BH₃⁷⁺ as a rectangle: a two-sided bound from Temple's inequality, with the next level bounded by Sturmians

An electron moves around these fixed nuclei, with positions (x, y, z) in bohr:
  1: charge 5 at (0.011, 0.008, 0)
  2: charge 1 at (0.011, −0.492, 0)
  3: charge 1 at (−0.689, 0.008, 0)
  4: charge 1 at (−0.689, −0.492, 0)
E is the ground-state energy. In atomic units, without the constant repulsion between the nuclei, H = −∇²/2 + V, where V is the sum over the nuclei of −(charge)/(distance from the nucleus). Write Δ for ∇².
A variational calculation with many Gaussians gives E ≈ −17.137 (computed). It guides the search, but the proof does not rely on it. The task is to bound E from both sides, without a basis set. Proved bounds are rounded outwards at each step, and the window comes from the printed bounds.

Let E₁ be the next level among states that are even in z, as the lowest one is. On these states (H − E)(H − E₁) ≥ 0, as no level lies between. For a trial state with mean ⟨H⟩ < E₁ and variance σ² = ⟨H²⟩ − ⟨H⟩², that gives
  ⟨H⟩ − σ²/(E₁ − ⟨H⟩) ≤ E ≤ ⟨H⟩ (Temple's inequality).
E₁ may be replaced by a proved lower bound that is still above ⟨H⟩, but not by a variational estimate, which is too high. So first bound E₁ from below.

Let T = (k² − ∇²)/2. By the Birman–Schwinger principle, H has as many levels below −k²/2 as −kT⁻¹V has eigenvalues above k. For one nucleus of charge Z, that operator's eigenvalues are Z/n, and its eigenfunctions are the Sturmians of shell n, which are hydrogen-like orbitals that all have the exponent k. Keep the shells n ≤ N on each nucleus, and raise its other eigenvalues to Z/(N + 1). In the inner product ⟨f|T|g⟩, that gives
  −kT⁻¹V ≤ C + F,
where the number C is the sum of Z/(N + 1) over the nuclei, and F is the sum of Z(1/n − 1/(N + 1)) times the projection on each shell that is kept. F has finite rank, so its eigenvalues are those of a small matrix of the Sturmians' overlaps. These are polynomials times exponentials, such as (1 + kR) exp(−kR) for two 1s Sturmians a distance R apart. If C plus F's second largest eigenvalue on these states is at most k, then E₁ ≥ −k²/2. Here are the smallest such k, rounded up, as shells are added:
  N | size of the matrix | C | k | F's two largest eigenvalues | −k²/2, rounded down
  1 | 4 | 4.000 | 4.66 | 2.588, 0.652 | −10.9
  2 | 16 | 2.667 | 4.16 | 3.674, 1.487 | −8.7
One more step, not shown, raises the bound by less than 5% of its distance from the computed E, so it is not kept. At k = 4.16, the condition was verified in interval arithmetic, which proves E₁ ≥ −8.7.

Terms that are alike share a coefficient, and are written as sums:
  Σ is over all the nuclei
  Σ_A is over nucleus 1
  Σ_B is over nucleus 2
  Σ_K is over the pair (1, 2), 0.50 apart
  Σ_M is over the pair (1, 3), 0.70 apart
  Σ_N is over the pair (2, 4), 0.70 apart
  Σ_O is over the pair (1, 4), 0.86 apart
  Σ_P is over the pair (2, 3), 0.86 apart
Inside a sum, a is the electron's distance from the first nucleus and b from the second. So |∇a| = 1 and Δa = 2/a, and c = ∇a·∇b is the cosine of the angle between the directions to the two nuclei. Also r² = x² + y² + z².

Now take ψ = P, with P a combination of Slater-like functions, so that Hψ = VP − ΔP/2. The variance is the mean square of Hψ/ψ − ⟨H⟩, the deviation of the local energy. The tables of regions show where that is large, but do not steer the search. Each round scans a fixed list of functions, with exponents and constants sized from the variational calculation, skipping any that are nearly combinations of those in use. Of the candidates that do not raise ⟨H⟩ too far, it keeps the one that gives the least σ². The others shown are sampled afterwards, favouring a low σ² or ⟨H⟩ but leaving out near-ties with the one kept. These rounds are only computed, and the last state is then treated rigorously.

Using the computed E, draw an exponent at random near 0.9√(−2E), and round it. Start with equal orbitals on all the nuclei, P = Σ(exp(−5.3a)).
Then ⟨H⟩ ≈ −10.35 and σ² ≈ 260. Temple's correction is about 260/1.7 ≈ 150.

Round 1. The variance comes from these regions:
  region | probability | share of σ² | mean deviation there
  within 0.2 of nucleus 1 | 7% | 4% | −12
  within 0.2 of nucleus 2 | 8% | 27% | 16
  within 0.2 of nucleus 3 | 7% | 29% | 18
  within 0.2 of nucleus 4 | 8% | 30% | 19
  in between | 62% | 9% | −4
  over 0.5 from every nucleus | 8% | 1% | −5
Some of the candidates have these Laplacians:
  f = Σ_N((a − b) exp(−5.3a)), Δf = Σ_N((2/a − 10.6(a − b)/a − 2/b + 10.6(c − 1) + 28.09(a − b)) exp(−5.3a)).
  f = Σ_K(exp(−4.24a − 1.06b)), Δf = Σ_K((−8.48/a − 2.12/b + 1.1236(17 + 8c)) exp(−4.24a − 1.06b)).
  f = Σ_A(exp(−5.3a)/(1 + a)), Δf = Σ_A((−10.6/(a(1 + a)) + 28.09/(1 + a) − 2/(a(1 + a)²) + 10.6/(1 + a)² + 2/(1 + a)³) exp(−5.3a)).
  f = exp(−10√(0.05 + r²)), Δf = (100r²/(0.05 + r²) + 10r²/((0.05 + r²)√(0.05 + r²)) − 30/√(0.05 + r²)) exp(−10√(0.05 + r²)).
  f = Σ_A(exp(−5.3a)), Δf = Σ_A((28.09 − 10.6/a) exp(−5.3a)).
With the coefficients that minimize σ² for each of the 90 candidates, the results include:
  function | its coefficient | ⟨H⟩ | σ²
  Σ_N((a − b) exp(−5.3a)) | 0.95 | −10.49 | 209
  Σ_K(exp(−4.24a − 1.06b)) | 110 | −16.78 | 13.6
  Σ_A(exp(−5.3a)/(1 + a)) | 18 | −16.66 | 50.4
  x² exp(−5.3√(0.05 + r²))/(0.05 + r²) | 3.9 | −11.04 | 221
  exp(−10√(0.05 + r²)) | 16 | −14.53 | 194
  Σ_A(exp(−5.3a)) | 61 | −17.04 | 3.29
Keep Σ_A(exp(−5.3a)). Rounded, P = Σ(exp(−5.3a)) + 60 Σ_A(exp(−5.3a)).
Then ⟨H⟩ ≈ −17.05 and σ² ≈ 3.3. Temple's correction is about 3.3/8.4 ≈ 0.39.

Round 2. The variance comes from these regions:
  region | probability | share of σ² | mean deviation there
  within 0.2 of nucleus 1 | 35% | 62% | 1.1
  within 0.2 of nucleus 2 | 1% | 5% | −3.7
  within 0.2 of nucleus 3 | under 0.5% | 2% | within ±0.5
  within 0.2 of nucleus 4 | under 0.5% | 3% | 6
  in between | 57% | 27% | −0.6
  over 0.5 from every nucleus | 7% | 1% | 0.3
Some of the candidates have these Laplacians:
  f = Σ_O(exp(−4.24a − 1.06b)), Δf = Σ_O((−8.48/a − 2.12/b + 1.1236(17 + 8c)) exp(−4.24a − 1.06b)).
  f = Σ_K(ab exp(−7.5a − 7.5b)), Δf = Σ_K((2a/b + 2b/a − 15a(2 + c) − 15b(2 + c) + 2c + 112.5ab(1 + c)) exp(−7.5a − 7.5b)).
  f = Σ_O((a − b) exp(−5.3a)), Δf = Σ_O((2/a − 10.6(a − b)/a − 2/b + 10.6(c − 1) + 28.09(a − b)) exp(−5.3a)).
  f = Σ_O((b² − a²) exp(−10b)), Δf = Σ_O((20a²/b − 60b − 100a² + 40ac + 100b²) exp(−10b)).
With the coefficients that minimize σ² for each of the 89 candidates, the results include:
  function | its coefficient | ⟨H⟩ | σ²
  Σ_O(exp(−4.24a − 1.06b)) | 48 | −17.119 | 0.502
  Σ_N((a − b) exp(−5.3a)) | −1.3 | −17.044 | 3.21
  Σ_K(ab exp(−7.5a − 7.5b)) | 820 | −17.080 | 1.92
  Σ_O((a − b) exp(−5.3a)) | 21 | −17.118 | 0.560
  Σ_O((b² − a²) exp(−10b)) | 0.72 | −17.053 | 3.15
Keep Σ_O(exp(−4.24a − 1.06b)). Rounded, P = Σ(exp(−5.3a)) + 60 Σ_A(exp(−5.3a)) + 50 Σ_O(exp(−4.24a − 1.06b)).
Then ⟨H⟩ ≈ −17.120 and σ² ≈ 0.50. Temple's correction is about 0.50/8.4 ≈ 0.060.

Round 3. The variance comes from these regions:
  region | probability | share of σ² | mean deviation there
  within 0.2 of nucleus 1 | 32% | 10% | 0.03
  within 0.2 of nucleus 2 | 2% | 38% | −3.2
  within 0.2 of nucleus 3 | under 0.5% | 2% | −0.7
  within 0.2 of nucleus 4 | under 0.5% | 14% | 5
  in between | 59% | 29% | −0.03
  over 0.5 from every nucleus | 7% | 7% | 0.6
Some of the candidates have these Laplacians:
  f = Σ_P(exp(−5.3a)/(1 + b)), Δf = Σ_P((−10.6/(a(1 + b)) + 28.09/(1 + b) − 2/(b(1 + b)²) + 10.6c/(1 + b)² + 2/(1 + b)³) exp(−5.3a)).
  f = Σ_N(exp(−2.65a − 2.65b)), Δf = Σ_N((−5.3/a − 5.3/b + 14.045(1 + c)) exp(−2.65a − 2.65b)).
  f = Σ_B(a exp(−5.3a)), Δf = Σ_B((2/a − 21.2 + 28.09a) exp(−5.3a)).
  f = Σ_M(exp(−2.65a − 5.3b)), Δf = Σ_M((−5.3/a − 10.6/b + 7.0225(5 + 4c)) exp(−2.65a − 5.3b)).
With the coefficients that minimize σ² for each of the 88 candidates, the results include:
  function | its coefficient | ⟨H⟩ | σ²
  Σ_P(exp(−5.3a)/(1 + b)) | 6.6 | −17.127 | 0.306
  Σ_N(exp(−2.65a − 2.65b)) | no gain (meaning under about 1%)
  Σ_K(exp(−4.24a − 1.06b)) | 22 | −17.129 | 0.228
  Σ_B(a exp(−5.3a)) | −1.9 | −17.118 | 0.492
  Σ_M(exp(−2.65a − 5.3b)) | no gain
Keep Σ_K(exp(−4.24a − 1.06b)). Rounded, P = Σ(exp(−5.3a)) + 60 Σ_A(exp(−5.3a)) + 30 Σ_O(exp(−4.24a − 1.06b)) + 20 Σ_K(exp(−4.24a − 1.06b)).
Then ⟨H⟩ ≈ −17.129 and σ² ≈ 0.23. Temple's correction is about 0.23/8.4 ≈ 0.027.

Round 4. The variance comes from these regions:
  region | probability | share of σ² | mean deviation there
  within 0.2 of nucleus 1 | 32% | 12% | −0.02
  within 0.2 of nucleus 2 | 2% | 22% | −1.5
  within 0.2 of nucleus 3 | under 0.5% | 5% | −1.3
  within 0.2 of nucleus 4 | under 0.5% | 20% | 4
  in between | 59% | 27% | −0.02
  over 0.5 from every nucleus | 7% | 14% | 0.6
Some of the candidates have these Laplacians:
  f = Σ_K(exp(−1.06a − 4.24b)), Δf = Σ_K((−2.12/a − 8.48/b + 1.1236(17 + 8c)) exp(−1.06a − 4.24b)).
  f = Σ_M(b² exp(−5.3a)), Δf = Σ_M((6 − 10.6b²/a + 28.09b² − 21.2bc) exp(−5.3a)).
  f = Σ_N(exp(−5.3a)/(0.3 + b)), Δf = Σ_N((−10.6/(a(0.3 + b)) + 28.09/(0.3 + b) − 2/(b(0.3 + b)²) + 10.6c/(0.3 + b)² + 2/(0.3 + b)³) exp(−5.3a)).
  f = Σ_M(exp(−2.65a − 2.65b)/(a + b)), Δf = Σ_M((−5.3/(a(a + b)) − 5.3/(b(a + b)) + 14.045(1 + c)/(a + b) − 2/(a(a + b)²) − 2/(b(a + b)²) + 10.6(1 + c)/(a + b)² + 4(1 + c)/(a + b)³) exp(−2.65a − 2.65b)).
With the coefficients that minimize σ² for each of the 87 candidates, the results include:
  function | its coefficient | ⟨H⟩ | σ²
  Σ_K(exp(−1.06a − 4.24b)) | 4.9 | −17.1309 | 0.136
  Σ_M(b² exp(−5.3a)) | −4.1 | −17.1319 | 0.201
  Σ_N(exp(−5.3a)/(0.3 + b)) | 2.0 | −17.1306 | 0.157
  Σ_N(exp(−2.65a − 2.65b)) | no gain
  Σ_M(exp(−2.65a − 2.65b)/(a + b)) | 3.2 | −17.1303 | 0.201
Keep Σ_K(exp(−1.06a − 4.24b)). Rounded, P = Σ(exp(−5.3a)) + 110 Σ_A(exp(−5.3a)) + 60 Σ_O(exp(−4.24a − 1.06b)) + 25 Σ_K(exp(−4.24a − 1.06b)) + 5 Σ_K(exp(−1.06a − 4.24b)).
Then ⟨H⟩ ≈ −17.131 and σ² ≈ 0.14. Temple's correction is about 0.14/8.4 ≈ 0.017.

Round 5. The variance comes from these regions:
  region | probability | share of σ² | mean deviation there
  within 0.2 of nucleus 1 | 32% | 13% | −0.06
  within 0.2 of nucleus 2 | 2% | 7% | −0.3
  within 0.2 of nucleus 3 | under 0.5% | 15% | −2.8
  within 0.2 of nucleus 4 | under 0.5% | 6% | 1.6
  in between | 59% | 35% | −0.03
  over 0.5 from every nucleus | 7% | 24% | 0.6
Some of the candidates have these Laplacians:
  f = Σ_A(a² exp(−5.3a)), Δf = Σ_A((6 − 31.8a + 28.09a²) exp(−5.3a)).
  f = y exp(−10√(0.05 + r²)), Δf = (100r²y/(0.05 + r²) + 10r²y/((0.05 + r²)√(0.05 + r²)) − 50y/√(0.05 + r²)) exp(−10√(0.05 + r²)).
  f = Σ_M(exp(−1.06a − 4.24b)), Δf = Σ_M((−2.12/a − 8.48/b + 1.1236(17 + 8c)) exp(−1.06a − 4.24b)).
  f = Σ_M(exp(−2.65a − 2.65b)), Δf = Σ_M((−5.3/a − 5.3/b + 14.045(1 + c)) exp(−2.65a − 2.65b)).
  f = Σ_M((a² − b²) exp(−10a)), Δf = Σ_M((−60a + 20b²/a + 100a² − 100b² + 40bc) exp(−10a)).
With the coefficients that minimize σ² for each of the 86 candidates, the results include:
  function | its coefficient | ⟨H⟩ | σ²
  Σ_A(a² exp(−5.3a)) | −18 | −17.1336 | 0.111
  y exp(−10√(0.05 + r²)) | 21 | −17.1306 | 0.134
  Σ_M(exp(−1.06a − 4.24b)) | 17 | −17.1324 | 0.0940
  Σ_M(exp(−2.65a − 2.65b)) | 25 | −17.1322 | 0.0828
  Σ_M((a² − b²) exp(−10a)) | −1.4 | −17.1312 | 0.134
Keep Σ_M(exp(−2.65a − 2.65b)). Rounded, P = Σ(exp(−5.3a)) + 240 Σ_A(exp(−5.3a)) + 90 Σ_O(exp(−4.24a − 1.06b)) + 60 Σ_K(exp(−4.24a − 1.06b)) + 12 Σ_K(exp(−1.06a − 4.24b)) + 25 Σ_M(exp(−2.65a − 2.65b)).
Then ⟨H⟩ ≈ −17.1321 and σ² ≈ 0.084. Temple's correction is about 0.084/8.4 ≈ 0.010.
One more round finds a smaller σ², but it is below the search's preset floor on σ², so that state is not kept, and the search stops.

For the last state kept, integration with interval arithmetic on boxes, with separate bounds at the nuclei and far away, gives −17.13288 ≤ ⟨H⟩ ≤ −17.13124 and σ² ≤ 0.0844. Temple's correction is at most 0.0844/8.43 ≤ 0.0101, which proves −17.14298 ≤ E ≤ −17.13124, a window of 0.012.